Weighted clusters for the spin-1/2 Heisenberg model on a 1/9-depleted body-centred cubic lattice, J = (1, 0.5, 1)

Spins 1/2 sit on an infinite body-centred cubic lattice with 1/9 of its sites removed. Its 3D cell has eight sites (A1 to A4, B1 to B4), and B4(1,0,0) is B4 shifted by (1,0,0) cells. Each cell's 28 bonds form three symmetry classes:
class 1, J₁ = 1: B1–B4, B1–B4(1,0,0), B2–B3, B2–B3(−1,0,0) (making chains)
class 2, J₂ = 0.5: A1–A2, A1–A2(1,0,0), A1–A4, A1–A4(1,0,0), A2–A3, A2–A3(−1,0,0), A3–A4, A3–A4(1,0,0) (making one-dimensional strands)
class 3, J₃ = 1: A1–B1, A1–B1(1,0,0), A1–B2, A1–B2(1,0,0), A2–B1(0,0,1), A2–B1(−1,0,1), A2–B3, A2–B3(−1,0,0), A3–B3(0,1,0), A3–B3(1,1,0), A3–B4(0,0,1), A3–B4(1,0,1), A4–B2(0,1,0), A4–B2(1,1,0), A4–B4, A4–B4(1,0,0) (making one-dimensional strands)
H = Σ J Sᵢ·Sⱼ counts each bond once, with ħ = 1. Bound the ground-state energy per site, e.

Bounds are rounded outwards (lower ones down, upper ones up). Unless stated otherwise, gaps and percentages come from the printed numbers.

Let c₁, c₂, c₃ be the means of ⟨S·S⟩ over each class. Then e = 0.5 c₁ + 0.5 c₂ + 2c₃. Adding angular momenta shows 4c₃ ≥ −3/2 on a four-arm star (A1, B1, B2, B1(1,0,0), B2(1,0,0)), 2c₁ + 4c₃ ≥ −2 on a six-arm star (B1, A1, B4, A1(−1,0,0), A2(0,0,−1), B4(1,0,0), A2(1,0,−1)) and 4c₂ + 4c₃ ≥ −5/2 on an eight-arm star. Multiplying by 0.125, 0.25 and 0.125 and summing gives e ≥ −1.0000.

Any state bounds e from above. These repeat a unit along the given cell vectors, perhaps with commuting or disjoint gates on top, so that interval arithmetic can evaluate them on the infinite lattice.
optimized unit | repeated by | e ≤
16 unentangled spins | (1,1,−1) (1,0,0) (0,1,1) | −0.75 + 10⁻⁶
16 spins with 56 commuting gates exp(−iθSᶻSᶻ), one a bond, in local axes | (1,1,−1) (1,0,0) (0,1,1) | −0.8736
one 16-site cluster | (1,1,−1) (1,0,0) (0,1,1) | −0.8037
one 16-site cluster joined by four 4-site gates | (1,1,−1) (1,0,0) (0,1,1) | −0.8478

For Anderson's cluster bound, spread one cell's total couplings, 4 for c₁, 4 for c₂ and 16 for c₃, over the matching terms in a cluster, to make an operator W. Averaged over its symmetry copies, ⟨W⟩ = 8e in the ground state, so e ≥ λ/8 for its lowest eigenvalue λ. The weights can be tuned, and other terms added with weights that cancel over equivalent places, since neither changes that average. These are six of 50 clusters tried with tuned weights, each the best trade-off of bound and simplicity in its size range, except V, picked as a weaker contrast:
I, a square with two of its 18 neighbours: A1, A2, B3, A2(1,0,0), B2, B2(1,0,0)
II, a square with four of its 15 neighbours: A1, B2, B3, B2(1,0,0), A2, A2(1,0,0), B1, B1(1,0,0)
III, a square with seven of its 15 neighbours: A1, B2, B3, B2(1,0,0), A4(0,−1,0), A2, A2(1,0,0), A3(0,−1,0), A3(−1,−1,0), B1, B1(1,0,0)
IV, a class-3 square with nine of its 19 neighbours: A1, B2, A4(0,−1,0), B2(1,0,0), B3, A2, A2(1,0,0), A3(0,−1,0), A3(−1,−1,0), B1, B1(1,0,0), B4(0,−1,0), B4(1,−1,0)
V, A1 with its eight neighbours and four further sites: A1, A2, A4, A2(1,0,0), A4(1,0,0), B3, B4(1,0,0), B1(0,0,1), B2(1,1,0), B1, B2, B1(1,0,0), B2(1,0,0)
VI, a class-3 square with eleven of its 19 neighbours: A1, B2, A4(0,−1,0), B2(1,0,0), B3, B3(1,0,0), B3(−1,0,0), A2, A2(1,0,0), A3(0,−1,0), A3(−1,−1,0), B1, B1(1,0,0), B4(0,−1,0), B4(1,−1,0)

The table has certified lower bounds on e, with the number of free weights in brackets. The gap is from a row's best bound to the best trial state's energy, relative to that energy's magnitude, 0.8736.
cluster | sites | bonds by class | equal weights | tuned weights | added pair terms | added four-site terms | gap | seconds
I | 6 | 2+2+4 | −1.1709 | −1.1709 (1) | −1.1620 (2) | none free | 33% | <0.1
II | 8 | 2+2+6 | −1.0462 | −1.0359 (2) | −1.0279 (4) | −1.0279 (7) | 18% | 0.2
III | 11 | 2+4+10 | −1.0135 | −0.9920 (5) | −0.9765 (13) | −0.9764 (114) | 12% | 18
IV | 13 | 2+4+12 | −0.9905 | −0.9860 (2) | −0.9680 (5) | not run | 11% | 0.8
V | 13 | 4+4+12 | −1.0814 | −1.0124 (2) | −1.0003 (8) | not run | 15% | 0.9
VI | 15 | 4+4+16 | −1.0166 | −0.9827 (4) | −0.9629 (10) | not run | 10% | 12
On VI, tuned weights close 24% of the gap from −1.0166 and added pair terms 14%. The 11 sites of III beat the 13 of V by 0.0239.

Number the sites of IV from 1 to 13. Each row's terms share its weight evenly.
for | terms | equal weight | mean in a ground state of that W | tuned weight
c₁ | 2–5, 4–5 | 4 | −0.365 | 4
c₂ | 1–6, 1–7, 3–8, 3–9 | 4 | −0.306 | 4
c₃ | 1–2, 1–4, 2–3, 3–4 | 16/3 | −0.313 | 4.8
c₃ | 1–10, 1–11, 3–12, 3–13 | 16/3 | −0.360 | 3.9
c₃ | 5–6, 5–7, 5–8, 5–9 | 16/3 | −0.309 | 7.3
Equal weights let c₃ be −0.360 on 1–10 but −0.309 on the equivalent 5–6. Tuning gives these two terms the weights 0.98 and 1.8, and both means become −0.328 in a mixture of the tuned W's lowest states. For total Sᶻ = 3/2, 5/2, 7/2, 9/2, 11/2, W's lowest levels are −7.8874, −7.8874, −7.8874, −4.6833, −0.8160, and no other sector goes below the least of them. With these rounded weights, interval Cholesky factorization proves W ≥ −7.8874, so e ≥ −0.9860.

That optimum still tells apart operators that the lattice makes equivalent. Added terms equalize the sets (a) and (b) in turn, each the best of up to four tried, using two of the three further free weights.
set | added terms | mean just before its turn | weight
(a) | S·S on 1–5, 3–5 | 0.219 | −4.78
(a) | S·S on 2–6, 2–9, 4–7, 4–8 | 0.242 | 4.78
(b) | S·S on 1–3 | 0.203 | −1.75
(b) | S·S on 6–9, 7–8 | 0.239 | 1.75
The five earlier weights are now 4, 4, 3.28, 4.51, 8.21. With this rounding, W ≥ −7.7459, so e ≥ −0.9683, a gain of 0.0177. With unrounded weights, the two steps bring 64% and 36% of the gain. The table's −0.9680 comes from a separate certificate, with all five free weights tuned to seven decimals.

The best lower bound is the table's entry for VI with added pair terms, whose certificate isn't printed. So −0.9629 ≤ e ≤ −0.8736, which is 0.1236 to 0.2129 below the unentangled state's −0.75. Quantum Monte Carlo on 1024 sites at temperature 1/40 gives an uncertified −0.8922 ± 0.0002, 79% of the way from the lower bound to the upper.
uncertified mean | optimum of cluster VI | best trial state | difference × coefficient in e
c₁ | −0.3287 | −0.2933 | 0.0177
c₂ | −0.3260 | −0.2536 | 0.0362
c₃ | −0.3177 | −0.3001 | 0.0352
The last column adds up to 0.0891, which differs from cluster VI's gap of 0.0893 owing to rounding.

Retuning cluster IV, without added terms, at other values of J₂ gives these bounds, beside its uncertified means:
J₂ | e ≥ | c₁ | c₂ | c₃
−0.1 | −0.8246 | −0.24 | −0.18 | −0.36
0.1 | −0.8689 | −0.28 | −0.25 | −0.35
0.3 | −0.9238 | −0.31 | −0.29 | −0.34
0.7 | −1.0540 | −0.36 | −0.35 | −0.31
0.9 | −1.1267 | −0.37 | −0.37 | −0.30
1.3 | −1.2829 | −0.40 | −0.41 | −0.28
Used as a trial state at another J₂, the original ground state has energy e + (c₂)(J₂ − 0.5), which can't be below that row's bound. Since e ≤ −0.8736, J₂ = 1.3 gives c₂ ≥ (−1.2829 + 0.8736)/0.8 ≥ −0.512 and J₂ = −0.1 gives c₂ ≤ (−0.8246 + 0.8736)/(−0.6) ≤ −0.081.